A particle in a nonomino

A B · ·
C D E ·
F G H I

A to I are unit squares. Bound the lowest eigenvalue λ of the continuum −∇² in the lettered region, with ψ = 0 on its walls. Is the five-point finite-difference eigenvalue a bound here?

Bounds are rounded outwards (lower ones down, upper ones up). Gaps and percentages come from the printed bounds.

Enlarging the region lowers λ, so the enclosing 4×3 box gives λ ≥ π²(1/16 + 1/9) ≥ 1.713. Rounding it into a disc of the same area 9 also lowers it (Faber–Krahn), so λ ≥ 2.4048²π/9 ≥ 2.018. Along a wall-to-wall chord of length ℓ, the kinetic energy is at least π²/ℓ² per unit probability. Summed over the axis-parallel chords through a point, 1/ℓ² is 1/16 + 1/9 = 25/144 in F and G; 1/9 + 1/9 = 2/9 in C and D; 1/16 + 1/4 = 5/16 in H; 1/9 + 1/4 = 13/36 in A, B and E; 1/16 + 1 = 17/16 in I. So λ ≥ 25π²/144 ≥ 1.713.

The inscribed 2×3 rectangle ABCDFG gives λ ≤ 13π²/36 ≤ 3.565. A better trial state mixes the normalized ground states of two rectangles, each extended by zero: u₁ on ABCDFG (2×3, level 3.565) and u₂ on CDEFGH (3×2, level 3.565). Where they overlap, (∫uᵢuⱼ, ∫∇uᵢ·∇uⱼ) is (0.656, 1.44) for u₁u₂. These are rounded to the safe side, and ψ = u₁ + u₂ has ∫ψ² ≥ 3.312 and ∫|∇ψ|² ≤ 10.01, so λ ≤ 3.023.

Hersch's method gives each shared edge its own number p, and adds p∫ψ² over that edge to the energy on one side and −p∫ψ² on the other, which changes nothing in total. Each square then separates into intervals with these Robin coefficients at their ends (∞ at walls), and λ is at least the lowest square's level. The table gives each interval's two coefficients and its ground state, with rounded constants and coordinates measured within the square, and adds up the exact levels, each rounded down.

square | x ends: ground state | y ends: ground state | level ≥
A | (∞, −0.4): sin(1.26x) | (−0.65, ∞): sin(0.990(1−y)) | 1.598 + 0.979 = 2.577
B | (0.4, ∞): sin(1.79(1−x)) | (−1.2, ∞): sinh(0.790(1−y)) | 3.206 − 0.625 = 2.581
C | (∞, −0.43): sin(1.24x) | (0.51, 0.65): cos(1.03y − 0.46) | 1.527 + 1.052 = 2.579
D | (0.43, 1.04): cos(1.12x − 0.37) | (0.41, 1.2): cos(1.15y − 0.34) | 1.247 + 1.321 = 2.568
E | (−1.04, ∞): sinh(0.348(1−x)) | (0.13, ∞): sin(1.65(1−y)) | −0.121 + 2.720 = 2.599
F | (∞, −0.54): sin(1.12x) | (∞, −0.51): sin(1.15y) | 1.259 + 1.333 = 2.592
G | (0.54, 0.55): cos(0.999x − 0.50) | (∞, −0.41): sin(1.26y) | 0.997 + 1.575 = 2.572
H | (−0.55, 2.72): sin(0.622(1−x) + 0.22) | (∞, −0.13): sin(1.48y) | 0.386 + 2.200 = 2.586
I | (−2.72, ∞): sinh(2.70(1−x)) | (∞, ∞): sin(πy) | −7.265 + 9.869 = 2.604

Hence λ ≥ 2.568, set by D. Subdividing tightens this. Each row below uses the optimal p on its grid for the lower bound, and Rayleigh–Ritz with piecewise biquadratic functions for the upper one. Graded parts grow as 1:3:5:… from both ends.

parts per side | numbers p | functions | lower | upper | gap/upper | time
1 | 11 | 23 | 2.577 | 2.734 | 5.7% | 9 ms
2 equal | 58 | 117 | 2.637 | 2.714 | 2.8% | 20 ms
4 equal | 260 | 521 | 2.671 | 2.708 | 1.4% | 40 ms
8 equal | 1096 | 2193 | 2.689 | 2.705 | 0.59% | 0.1 s
8 graded | 1096 | 2193 | 2.6953 | 2.7035 | 0.30% | 0.1 s
16 graded | 4496 | 8993 | 2.7008 | 2.7033 | 0.092% | 0.7 s

The certificate's 2.568 closes 80% of the gap between Faber–Krahn's 2.018 and the upper bound 2.7033.

On a box, the five-point Laplacian always underestimates λ. On this region it gives, in floating point:

spacing | inner points | eigenvalue | verdict
1/2 | 23 | 2.7193 | too high
1/3 | 61 | 2.7262 | too high
1/4 | 117 | 2.7239 | too high
1/6 | 283 | 2.7184 | too high
1/8 | 521 | 2.7147 | too high
1/12 | 1213 | 2.7106 | too high
1/16 | 2193 | 2.7085 | too high
1/24 | 5017 | 2.7065 | too high

So it is not a lower bound here.